Casimir inequalities for a spin-3/2 Heisenberg strip with one site, one triangle and five squares per cell

Each site n ∈ ℤ has a spin Sₙ of length 3/2 (ħ = 1), and

H = Σₙ [Sₙ·Sₙ₊₂ + Sₙ·Sₙ₊₃ + Sₙ·Sₙ₊₄].

Bound the ground-state energy per site, e, in exact rationals by adding angular momenta.

Bounds are rounded outwards (lower ones down, upper ones up), but a fraction's decimal after ≈ is rounded to the nearest. The gap and percentages come from the printed bounds, and the one after “at most” is rounded up.

Averaged over n, let x = ⟨Sₙ·Sₙ₊₂⟩, y = ⟨Sₙ·Sₙ₊₃⟩ and z = ⟨Sₙ·Sₙ₊₄⟩, so that e = x + y + z. A block here is two groups of spins, with one coupling inside each and one between them. The pairs in a group of total length A add up to [A(A + 1) − Σs(s + 1)]/2, and groups of lengths A ≥ B have a scalar product in [−B(A + 1), AB]. A block's lowest level is a linear inequality on the means, and a linear program combines these.

Single bonds give x ≥ −15/4, y ≥ −15/4 and z ≥ −15/4, so e ≥ −15/4 − 15/4 − 15/4 = −45/4 = −11.25.

Blocks of three spins:
- (S₁ + S₃ + S₅)² ≥ 3/4 (spin ½ or more) puts its three pairs' sum at or above (3/4 − 3×15/4)/2, so 2x + z ≥ −21/4 (the last optimum had −45/4).
- With S₁ + S₅ of length 0, 1, 2 or 3, 2 S₃·(S₁ + S₅) + 5 S₁·S₅ is at least 0 − 75/4 = −75/4, −5 − 55/4 = −75/4, −9 − 15/4 = −51/4 or −12 + 45/4 = −3/4, so 4x + 5z ≥ −75/4 (was −135/4).
- S₄·(S₁ + S₇) ≥ −3/2×(3 + 1), so y ≥ −3 (was −15/4).
Then e = (1/6)(2x + z) + (1/6)(4x + 5z) + y ≥ −7/8 − 25/8 − 3 = −7. An optimal point is x = −5/4, y = −3, z = −11/4.

Blocks of four spins:
- With S₃ + S₅ of length 0, 1, 2 or 3, (S₁ + S₇)·(S₃ + S₅) + 2 S₃·S₅ is at least 0 − 15/2 = −15/2, −4 − 11/2 = −19/2, −8 − 3/2 = −19/2 or −12 + 9/2 = −15/2, so 2x + z ≥ −19/4 (was −21/4).
- S₅·(S₁ + S₂ + S₈) ≥ −3/2×(9/2 + 1), so 2y + z ≥ −33/4 (was −35/4).
Then e = (1/2)(2x + z) + (1/2)(2y + z) ≥ −19/8 − 33/8 = −13/2 = −6.5. An optimal point is x = −5/4, y = −3, z = −9/4. Such blocks of five or six gain nothing in x, y and z alone.

Bring in the uncoupled p = ⟨Sₙ·Sₙ₊₁⟩, which must cancel in the end:
- With S₃ + S₄ + S₅ of length ½, 3/2, 5/2, 7/2 or 9/2, (S₁ + S₇)·(S₃ + S₄ + S₅) + S₃·S₄ + S₃·S₅ + S₄·S₅ is at least −29/4, −39/4, −45/4, −45/4 or −39/4, so 3x + 2y + 2z + 2p ≥ −45/4.
- With S₁ + S₃ of length 0, 1, 2 or 3, −4 S₂·(S₁ + S₃) + 3 S₁·S₃ is at least 0 − 45/4 = −45/4, −6 − 33/4 = −57/4, −12 − 9/4 = −57/4 or −18 + 27/4 = −45/4, so 3x − 8p ≥ −57/4.
- S₅·(S₁ + S₂ + S₈ + S₉) ≥ −3/2×(6 + 1), so y + z ≥ −21/4.
Then e = (4/15)(3x + 2y + 2z + 2p) + (1/15)(3x − 8p) + (7/15)(y + z) ≥ −3 − 19/20 − 49/20 = −32/5 = −6.4. An optimal point is x = −23/20, y = −3, z = −9/4, p = 27/20.

Bring in the uncoupled q = ⟨Sₙ·Sₙ₊₅⟩, r = ⟨Sₙ·Sₙ₊₆⟩ and t = ⟨Sₙ·Sₙ₊₇⟩, which must cancel in the end:
- With S₁ + S₂ + S₃ + S₇ + S₈ of length ½, 3/2, 5/2, 7/2, 9/2, 11/2, 13/2 or 15/2, 11 S₅·(S₁ + S₂ + S₃ + S₇ + S₈) + 3 (S₁·S₂ + S₁·S₃ + S₁·S₇ + S₁·S₈ + S₂·S₃ + S₂·S₇ + S₂·S₈ + S₃·S₇ + S₃·S₈ + S₇·S₈) is at least −163/4, −255/4, −291/4, −315/4, −327/4, −327/4, −315/4 or −291/4, so 25x + 22y + 14z + 9p + 6q + 6r + 3t ≥ −327/4.
- Of the 28 choices of length for S₂ + S₃ + S₆ + S₇ and S₁ + S₈, −4 (S₁ + S₈)·(S₂ + S₃ + S₆ + S₇) + 6 (S₂·S₃ + S₂·S₆ + S₂·S₇ + S₃·S₆ + S₃·S₇ + S₆·S₇) + S₁·S₈ is least at (0, 0), (1, 3) and (2, 3), the first giving 0 − 45 − 15/4 = −195/4, so −8x + 6y + 12z + 4p − 2q − 8r + t ≥ −195/4.
- With S₂ + S₆ + S₈ of length ½, 3/2, 5/2, 7/2 or 9/2, −5 S₁·(S₂ + S₆ + S₈) + 3 (S₂·S₆ + S₂·S₈ + S₆·S₈) is at least −39/2, −45/2, −45/2, −39/2 or −27/2, so 3x + 3z − 5p − 5q + 3r − 5t ≥ −45/2.
- With S₁ + S₂ + S₃ + S₇ of length 0, 1, 2, 3, 4, 5 or 6, −8 S₈·(S₁ + S₂ + S₃ + S₇) + 3 (S₁·S₂ + S₁·S₃ + S₁·S₇ + S₂·S₃ + S₂·S₇ + S₃·S₇) is at least −45/2, −63/2, −75/2, −81/2, −81/2, −75/2 or −63/2, so 3x + 3z − 2p − 5q − 5r − 8t ≥ −81/2.
- With S₂ + S₆ of length 0, 1, 2 or 3, −2 S₁·(S₂ + S₆) + 3 S₂·S₆ is at least 0 − 45/4 = −45/4, −3 − 33/4 = −45/4, −6 − 9/4 = −33/4 or −9 + 27/4 = −9/4, so 3z − 2p − 2q ≥ −45/4.
- Of the 16 choices of length for S₁ + S₇ and S₂ + S₆, −4 (S₁ + S₇)·(S₂ + S₆) + S₁·S₇ + 6 S₂·S₆ is least at (0, 0), (3, 1) and (3, 2), the first giving 0 − 15/4 − 45/2 = −105/4, so 6z − 8p − 8q + r ≥ −105/4.
- Of the 16 choices of length for S₁ + S₈ and S₂ + S₇, −2 (S₁ + S₈)·(S₂ + S₇) + S₁·S₈ + 2 S₂·S₇ is least at (0, 0), (3, 2) and (3, 3), the first giving 0 − 15/4 − 15/2 = −45/4, so −4p + 2q − 4r + t ≥ −45/4.
Then e = (827/20053)(25x + 22y + 14z + 9p + 6q + 6r + 3t) + (169/10938)(−8x + 6y + 12z + 4p − 2q − 8r + t) + (41/1823)(3x + 3z − 5p − 5q + 3r − 5t) + (1511/180477)(3x + 3z − 2p − 5q − 5r − 8t) + (137/5469)(3z − 2p − 2q) + (190/16407)(6z − 8p − 8q + r) + (1321/32814)(−4p + 2q − 4r + t) ≥ −270429/80212 − 10985/14584 − 1845/3646 − 13599/40106 − 2055/7292 − 3325/10938 − 6605/14584 = −131441/21876 ≈ −6.0085.

All two-group blocks of up to six among nine consecutive spins, with 8 unknowns, give e ≥ −5.7996 from 8 inequalities, a separate certificate that is not printed. The uncoupled p, q, r and t were picked with hindsight, by trying subsets of the means in this program's certificate.

From above, take products of blocks in which two groups at full length are coupled to their least total spin. The projection theorem gives the moments, and a bond between blocks has their product. Periods of 1, 2, 3, 4 and 6 sites were searched.
- Single spins, repeated every six sites: point S₁, S₂, S₆ up and S₃, S₄, S₅ down. Then x = (−4×9/4 + 2×9/4)/6 = −3/4, y = −9/4 and z = (−4×9/4 + 2×9/4)/6 = −3/4, so e ≤ −15/4 = −3.75.
- Pairs: nothing lower was found.
- Up to four spins: nothing lower was found.

Numerically, locally translation-invariant density matrices on 5 spins certify e ≥ −6.137 (0.5 s), and a matrix-product state of bond dimension 32 certifies e ≤ −5.094 (4 s). The gap between the rational bounds −5.7996 (from all two-group blocks) and −15/4 is 2.05, about 40% of |e| ≈ 5.094. By the numerical bounds, the rational lower bound's own error is at most 35% of that gap.

The matrix-product state has x = −1.0605, y = −2.4684, z = −1.5656, p = 1.2225, q = 0.5394, r = 1.9115 and t = 1.4794 (uncertified). Its excess over −131441/21876, which includes its own error, is the sum of each inequality's slack times its multiplier:

inequality | slack | multiplier | product
25x + 22y + 14z + 9p + 6q + 6r + 3t ≥ −327/4 | 9.1604 | 827/20053 | 0.3778
−8x + 6y + 12z + 4p − 2q − 8r + t ≥ −195/4 | 13.6350 | 169/10938 | 0.2107
3x + 3z − 5p − 5q + 3r − 5t ≥ −45/2 | 4.1497 | 41/1823 | 0.0933
3x + 3z − 2p − 5q − 5r − 8t ≥ −81/2 | 6.0870 | 1511/180477 | 0.0510
3z − 2p − 2q ≥ −45/4 | 3.0294 | 137/5469 | 0.0759
6z − 8p − 8q + r ≥ −105/4 | 4.6727 | 190/16407 | 0.0541
−4p + 2q − 4r + t ≥ −45/4 | 1.2722 | 1321/32814 | 0.0512

These products, from the rounded means, add up to 0.9140.

With coupling J on the z bonds, e = x + y + Jz. Keep to coupled pairs. Other blocks then matter too:
- S₄·(S₁ + S₂ + S₆ + S₇) ≥ −3/2×(6 + 1), so x + y ≥ −21/4.
- S₄·(S₁ + S₂ + S₇) ≥ −3/2×(9/2 + 1), so x + 2y ≥ −33/4.
- S₅·(S₁ + S₉) ≥ −3/2×(3 + 1), so z ≥ −3.

J | optimal x, y, z | e ≥
0 to 1/2 | −9/4, −3, −1/4 | −21/4 − (1/4)J
1/2 to 3/2 | −5/4, −3, −9/4 | −17/4 − (9/4)J
3/2 to 4 | −7/8, −9/4, −3 | −25/8 − 3J